What does it cost to align the spins of W²⁵⁺?

W²⁵⁺ (indium-like tungsten) has 49 electrons and a fixed nucleus, with H = Σᵢ(−½∇ᵢ² − 74/rᵢ) + W (continuum, nonrelativistic, atomic units), where W sums 1/rᵢⱼ over 1176 pairs. Bound the lowest energy E(S) at total spin S = 1/2, 9/2, 15/2, 23/2, 29/2, 37/2, 39/2, 47/2 and 49/2, and compare it with the ground state's, E₀.

Bounds, including those on the percentage cost of full polarization, are rounded outwards (lower ones down, upper ones up). Gaps and percentages come from the printed numbers.

The Hartree–Fock determinant [Kr] 4d¹⁰ 4f³ ⁴I° gives E₀ ≤ −15015. A multiplet of spin S or more has a component with 49/2 + S electrons up and 49/2 − S down, which fill levels separately. Without W, shell n holds n² of each at −2738/n²:

S | up, by shell | down, by shell | Σ 1/(2n²) | E(S) ≥
1/2 | 1 + 4 + 9 + 11 | 1 + 4 + 9 + 10 | 117/32 | −20022
9/2 | 1 + 4 + 9 + 15 | 1 + 4 + 9 + 6 | 117/32 | −20022
15/2 | 1 + 4 + 9 + 16 + 2 | 1 + 4 + 9 + 3 | 2907/800 | −19899
23/2 | 1 + 4 + 9 + 16 + 6 | 1 + 4 + 8 | 802/225 | −19519
29/2 | 1 + 4 + 9 + 16 + 9 | 1 + 4 + 5 | 778/225 | −18935
37/2 | 1 + 4 + 9 + 16 + 13 | 1 + 4 + 1 | 746/225 | −18156
39/2 | 1 + 4 + 9 + 16 + 14 | 1 + 4 | 82/25 | −17962
47/2 | 1 + 4 + 9 + 16 + 18 | 1 | 143/50 | −15662
49/2 | 1 + 4 + 9 + 16 + 19 | 0 | 119/50 | −13033

This already excludes S = 49/2 for the ground state. Smearing the 49 electrons to Gaussians of width s lowers their repulsion, and their difference from a screening charge (charges q shaped like exp(−r²/a²)) has a positive Coulomb energy. Dropping that square gives Onsager's inequality W ≥ Σᵢu(rᵢ) − D, with u(r) = maxₛ[Σq erf(r/√(a² + s²))/r − 1/(√(2π)s)] and D = ΣΣqq′/√(π(a² + a′²)). That leaves independent electrons, whose lowest levels we add up. In −½∇² − 74/r + u with no condition on the spin, (q, a) = (1.7, 0.02), (5.4, 0.056), (16.2, 0.14), (25.6, 0.39) gives D ≤ 4383.20 and, per electron, the lower bounds 1s² −2398.92, 2s² −424.69, 2p⁶ −410.02, 3s² −122.33, 3p⁶ −115.25, 3d¹⁰ −101.66, 4s² −46.96, 4p⁶ −43.85, 4d¹⁰ −38.10, 4f³ −30.66, so E₀ ≥ −10890.10 − 4383.20 ≥ −15274.

Refitting the screening for each S, and taking a determinant of that spin, brackets each excitation energy:

S | determinant | E(S) ≤ | E(S) ≥ | E(S) − E₀
1/2 | [Kr] 4d¹⁰ 4f³ | −15014 | −15274 | 0 to 260
9/2 | [Kr] 4d⁷ 4f⁶ | −14993 | −15251 | 0 to 281
15/2 | [Ar] 3d¹⁰ 4s² 4p⁵ 4d⁵ 4f⁷ 5s 5p | −14955 | −15209 | 0 to 319
23/2 | [Ar] 3d⁹ 4s 4p³ 4d⁵ 4f⁷ 5s 5p³ 5d² | −14810 | −15052 | 0 to 464
29/2 | [Ar] 3d⁶ 4s 4p³ 4d⁵ 4f⁷ 5s 5p³ 5d⁵ | −14557 | −14784 | 231 to 717
37/2 | [Ne] 3s² 3p³ 3d⁵ 4s 4p³ 4d⁵ 4f⁷ 5s 5p³ 5d⁵ 5f⁴ | −14145 | −14350 | 665 to 1129
39/2 | [Ne] 3s 3p³ 3d⁵ 4s 4p³ 4d⁵ 4f⁷ 5s 5p³ 5d⁵ 5f⁵ | −14029 | −14228 | 787 to 1245
47/2 | 1s² 2s 2p³ 3s 3p³ 3d⁵ 4s 4p³ 4d⁵ 4f⁷ 5s 5p³ 5d⁵ 5f⁷ 5g² | −12305 | −12455 | 2560 to 2969
49/2 | 1s 2s 2p³ 3s 3p³ 3d⁵ 4s 4p³ 4d⁵ 4f⁷ 5s 5p³ 5d⁵ 5f⁷ 5g³ | −9851 | −9974 | 5041 to 5423

Here are the certificates for four of these rows. For S = 23/2, (q, a) = (2.1, 0.022), (7.8, 0.067), (20.3, 0.19), (18.4, 0.51) and D ≤ 4147.42 (the unrounded sum of self-energies near 80.0, 362, 865, 265 and cross terms near 262, 251, 85.4, 887, 315, 774). For S = 29/2, (q, a) = (2.2, 0.022), (8.4, 0.07), (19.5, 0.21), (18.6, 0.57) and D ≤ 3864.50 (the unrounded sum of self-energies near 87.8, 402, 722, 242 and cross terms near 284, 229, 80.9, 835, 307, 674). For S = 39/2, (q, a) = (2.3, 0.023), (8.6, 0.073), (15.9, 0.22), (22.1, 0.6) and D ≤ 3493.73 (the unrounded sum of self-energies near 91.8, 404, 458, 325 and cross terms near 292, 187, 95.5, 666, 355, 620). For S = 49/2, (q, a) = (1.9, 0.033), (5.7, 0.092), (15.7, 0.23), (25.6, 0.59) and D ≤ 2817.54 (the unrounded sum of self-energies near 43.6, 141, 428, 443 and cross terms near 125, 145, 92.9, 408, 276, 716). Lower bounds on the filled levels:

subshell | S = 23/2 | S = 29/2 | S = 39/2 | S = 49/2
1s | 1↑ 1↓ −2406.31 | 1↑ 1↓ −2417.74 | 1↑ 1↓ −2436.06 | 1↑ −2514.97
2s | 1↑ 1↓ −431.98 | 1↑ 1↓ −442.61 | 1↑ 1↓ −457.34 | 1↑ −496.95
2p | 3↑ 3↓ −417.37 | 3↑ 3↓ −428.36 | 3↑ 3↓ −443.72 | 3↑ −489.36
3s | 1↑ 1↓ −127.45 | 1↑ 1↓ −134.16 | 1↑ −143.70 | 1↑ −159.19
3p | 3↑ 3↓ −120.54 | 3↑ 3↓ −127.56 | 3↑ −137.53 | 3↑ −154.73
3d | 5↑ 4↓ −107.46 | 5↑ 1↓ −115.35 | 5↑ −126.34 | 5↑ −145.92
4s | 1↑ −50.22 | 1↑ −53.11 | 1↑ −57.29 | 1↑ −62.78
4p | 3↑ −47.14 | 3↑ −50.08 | 3↑ −54.39 | 3↑ −60.32
4d | 5↑ −41.46 | 5↑ −44.56 | 5↑ −49.15 | 5↑ −55.52
4f | 7↑ −34.05 | 7↑ −37.38 | 7↑ −42.55 | 7↑ −48.68
5s | 1↑ −25.49 | 1↑ −26.52 | 1↑ −27.93 | 1↑ −29.80
5p | 3↑ −24.10 | 3↑ −25.12 | 3↑ −26.54 | 3↑ −28.53
5d | 2↑ −21.59 | 5↑ −22.62 | 5↑ −24.06 | 5↑ −26.08
5f | empty | empty | 5↑ −20.97 | 7↑ −22.70
5g | empty | empty | empty | 3↑ −18.69

So E(23/2) ≥ −10904.34 − 4147.42 ≥ −15052, E(29/2) ≥ −10919.43 − 3864.50 ≥ −14784, E(39/2) ≥ −10733.87 − 3493.73 ≥ −14228 and E(49/2) ≥ −7155.84 − 2817.54 ≥ −9974. As −14784 > −15015, every ground state of W²⁵⁺ has S ≤ 27/2. S = 23/2 is not excluded: its determinant is 205 above the best one, but its gap is 242. Between neighbouring rows the bounds prove E(23/2) < E(29/2), E(29/2) < E(37/2), E(39/2) < E(47/2) and E(47/2) < E(49/2).

Each gap, split by evaluating the steps in the determinant, against its exchange energy X (uncertified):

S | gap | smearing loss | dropped square | the rest | X | gap/X
1/2 | 260 | 114 | 143 | 3 | 273 | 0.95
9/2 | 258 | 113 | 142 | 3 | 274 | 0.94
15/2 | 254 | 110 | 141 | 3 | 273 | 0.93
23/2 | 242 | 105 | 135 | 2 | 270 | 0.90
29/2 | 227 | 98 | 127 | 2 | 262 | 0.87
37/2 | 205 | 87 | 116 | 2 | 256 | 0.80
39/2 | 199 | 84 | 113 | 2 | 256 | 0.78
47/2 | 150 | 62 | 87 | 1 | 236 | 0.64
49/2 | 123 | 45 | 76 | 2 | 218 | 0.56

From S = 1/2 to 49/2 the antiparallel pairs, which no Fermi hole keeps apart, go from 600 to 0, and the smearing loss from 42% to 21% of X. Full polarization costs between 33.5% and 35.6% of the total binding energy.